Tsirelson's bound for a Bell operator with 5 + 5 observables

Hermitian operators Aᵢ on one system and Bⱼ on another all square to 1. Let E₀ be the least mean of H over all such operators and all states. Does the bound for numbers ±1 still hold?
  (a) H = A₁(B₁ + B₂) + A₂(B₁ − B₂ − B₃ + B₅) + A₃(B₁ + B₃ − B₄) + A₄(B₂ + B₃ + B₄) + A₅(B₃ − B₅)
  (b) H = A₁(B₁ + B₂) + A₂(B₁ − B₂ + B₃ + B₅) + A₃(B₁ + B₃ − B₄) + A₄(B₂ − B₃ − B₄) + A₅(B₃ − B₅)
  (c) H = A₁(B₁ + B₂) + A₂(B₁ − B₂ + B₃ − B₅) + A₃(B₁ + B₃ + B₄) + A₄(B₂ + B₃ − B₄) + A₅(B₃ + B₅)

Bounds are rounded outwards (lower ones down, upper ones up). Percentages come from the rounded numbers as printed.

(a) Write H = Σ AᵢCᵢ. With numbers ±1, the best A's give −Σ|Cᵢ|, and B₁ = 1 loses nothing. The signs of the B's give Σ|Cᵢ| = 6 for +++++, 10 for ++++−, 6 for +++−+, 10 for +++−−, 8 for ++−++, 4 for ++−+−, 8 for ++−−+, 4 for ++−−−, 4 for +−+++, 4 for +−++−, 6 for +−+−+, 6 for +−+−−, 8 for +−−++, 4 for +−−+−, 10 for +−−−+, 6 for +−−−−. So classically H ≥ −10.

For operators, with braces for anticommutators,
  C₁² = 2 + {B₁, B₂}
  C₂² = 4 − {B₁, B₂} − {B₁, B₃} + {B₁, B₅} + {B₂, B₃} − {B₂, B₅} − {B₃, B₅}
  C₃² = 3 + {B₁, B₃} − {B₁, B₄} − {B₃, B₄}
  C₄² = 3 + {B₂, B₃} + {B₂, B₄} + {B₃, B₄}
  C₅² = 2 − {B₃, B₅}
Weights are chosen roughly in proportion to 1/√⟨Cᵢ²⟩ at a numerical minimum of ⟨H⟩. The anticommutators cancel or fit into squares: W = 4C₁² + 2C₂² + 3C₃² + 2C₄² + 3C₅² = 37 + 2{B₁, B₂} + {B₁, B₃} − 3{B₁, B₄} + 2{B₁, B₅} + 4{B₂, B₃} + 2{B₂, B₄} − 2{B₂, B₅} − {B₃, B₄} − 5{B₃, B₅} = 67 − [(1/4)(3B₁ − 2B₂ + B₃ + 4B₄)² + (1/12)(3B₁ − 2B₂ − 7B₃ − 8B₅)² + (1/15)(2B₂ + B₃ + 5B₅)² + (1/15)(9B₂ − 8B₃)² + (1/3)B₃²] ≤ 67. As ⟨AᵢCᵢ⟩² ≤ ⟨Cᵢ²⟩, Cauchy–Schwarz gives ⟨H⟩² ≤ (1/4 + 1/2 + 1/3 + 1/2 + 1/3)·67 = 1541/12, and E₀ ≥ −11.3322.

In a singlet, spin components along unit vectors a and b have the mean product −a·b, so an Aᵢ along Cᵢ gives minus its length. With Pauli matrices Z and X, take B₁ = Z, B₂ = X, B₃ = X, B₄ = −(12/13)Z + (5/13)X, B₅ = (5/13)Z − (12/13)X. Then
  C₁ = Z + X, of length √2
  C₂ = (18/13)Z − (38/13)X, of length 2√442/13
  C₃ = (25/13)Z + (8/13)X, of length √689/13
  C₄ = −(12/13)Z + (31/13)X, of length √1105/13
  C₅ = −(5/13)Z + (25/13)X, of length 5√26/13
and ⟨H⟩ ≤ −11.1859, which breaks the classical bound.

Hence −11.3322 ≤ E₀ ≤ −11.1859, a gap of 12% of the trial state's violation of the classical bound (11.1859 − 10 = 1.1859).

(b) The signs of the B's give Σ|Cᵢ| = 6 for +++++, 6 for ++++−, 8 for +++−+, 8 for +++−−, 6 for ++−++, 6 for ++−+−, 8 for ++−−+, 8 for ++−−−, 8 for +−+++, 8 for +−++−, 8 for +−+−+, 8 for +−+−−, 6 for +−−++, 2 for +−−+−, 6 for +−−−+, 2 for +−−−−. So classically H ≥ −8.

For operators,
  C₁² = 2 + {B₁, B₂}
  C₂² = 4 − {B₁, B₂} + {B₁, B₃} + {B₁, B₅} − {B₂, B₃} − {B₂, B₅} + {B₃, B₅}
  C₃² = 3 + {B₁, B₃} − {B₁, B₄} − {B₃, B₄}
  C₄² = 3 − {B₂, B₃} − {B₂, B₄} + {B₃, B₄}
  C₅² = 2 − {B₃, B₅}
Then W = 2C₁² + C₂² + C₃² + C₄² + 2C₅² = 18 + {B₁, B₂} + 2{B₁, B₃} − {B₁, B₄} + {B₁, B₅} − 2{B₂, B₃} − {B₂, B₄} − {B₂, B₅} − {B₃, B₅} = 28 − [(1/2)(B₁ + B₂ + 2B₄)² + (−B₁ + B₂ + B₃ + B₅)² + (1/2)(B₁ − B₂ − 2B₃)²] ≤ 28. So ⟨H⟩² ≤ (1/2 + 1 + 1 + 1 + 1/2)·28 = 112, and E₀ ≥ −4√7 ≥ −10.5831.

Take B₁ = Z, B₂ = X, B₃ = (3/5)Z − (4/5)X, B₄ = −(4/5)Z − (3/5)X, B₅ = (4/5)Z + (3/5)X. Then
  C₁ = Z + X, of length √2
  C₂ = (12/5)Z − (6/5)X, of length 6√5/5
  C₃ = (12/5)Z − (1/5)X, of length √145/5
  C₄ = (1/5)Z + (12/5)X, of length √145/5
  C₅ = −(1/5)Z − (7/5)X, of length √2
and ⟨H⟩ ≤ −10.3283, which breaks the classical bound.

Hence −10.5831 ≤ E₀ ≤ −10.3283, a gap of 11% of the trial state's violation of the classical bound (10.3283 − 8 = 2.3283).

(c) The signs of the B's give Σ|Cᵢ| = 8 for +++++, 8 for ++++−, 8 for +++−+, 8 for +++−−, 6 for ++−++, 6 for ++−+−, 6 for ++−−+, 6 for ++−−−, 8 for +−+++, 8 for +−++−, 6 for +−+−+, 6 for +−+−−, 4 for +−−++, 8 for +−−+−, 2 for +−−−+, 6 for +−−−−. So classically H ≥ −8.

For operators,
  C₁² = 2 + {B₁, B₂}
  C₂² = 4 − {B₁, B₂} + {B₁, B₃} − {B₁, B₅} − {B₂, B₃} + {B₂, B₅} − {B₃, B₅}
  C₃² = 3 + {B₁, B₃} + {B₁, B₄} + {B₃, B₄}
  C₄² = 3 + {B₂, B₃} − {B₂, B₄} − {B₃, B₄}
  C₅² = 2 + {B₃, B₅}
Then W = 6C₁² + 3C₂² + 3C₃² + 3C₄² + 5C₅² = 52 + 3{B₁, B₂} + 6{B₁, B₃} + 3{B₁, B₄} − 3{B₁, B₅} − 3{B₂, B₄} + 3{B₂, B₅} + 2{B₃, B₅} = 80 − [(2/3)(−3B₁ + 3B₃ − B₅)² + (1/4)(−3B₁ + 3B₂ + 4B₄)² + (1/12)(3B₁ − 3B₂ + 4B₅)² + 2(B₂ − B₅)²] ≤ 80. So ⟨H⟩² ≤ (1/6 + 1/3 + 1/3 + 1/3 + 1/5)·80 = 328/3, and E₀ ≥ −10.4563.

Take B₁ = Z, B₂ = X, B₃ = (4/5)Z + (3/5)X, B₄ = (3/5)Z − (4/5)X, B₅ = −(3/5)Z + (4/5)X. Then
  C₁ = Z + X, of length √2
  C₂ = (12/5)Z − (6/5)X, of length 6√5/5
  C₃ = (12/5)Z − (1/5)X, of length √145/5
  C₄ = (1/5)Z + (12/5)X, of length √145/5
  C₅ = (1/5)Z + (7/5)X, of length √2
and ⟨H⟩ ≤ −10.3283, which breaks the classical bound.

Hence −10.4563 ≤ E₀ ≤ −10.3283, a gap of 5.5% of the trial state's violation of the classical bound (10.3283 − 8 = 2.3283).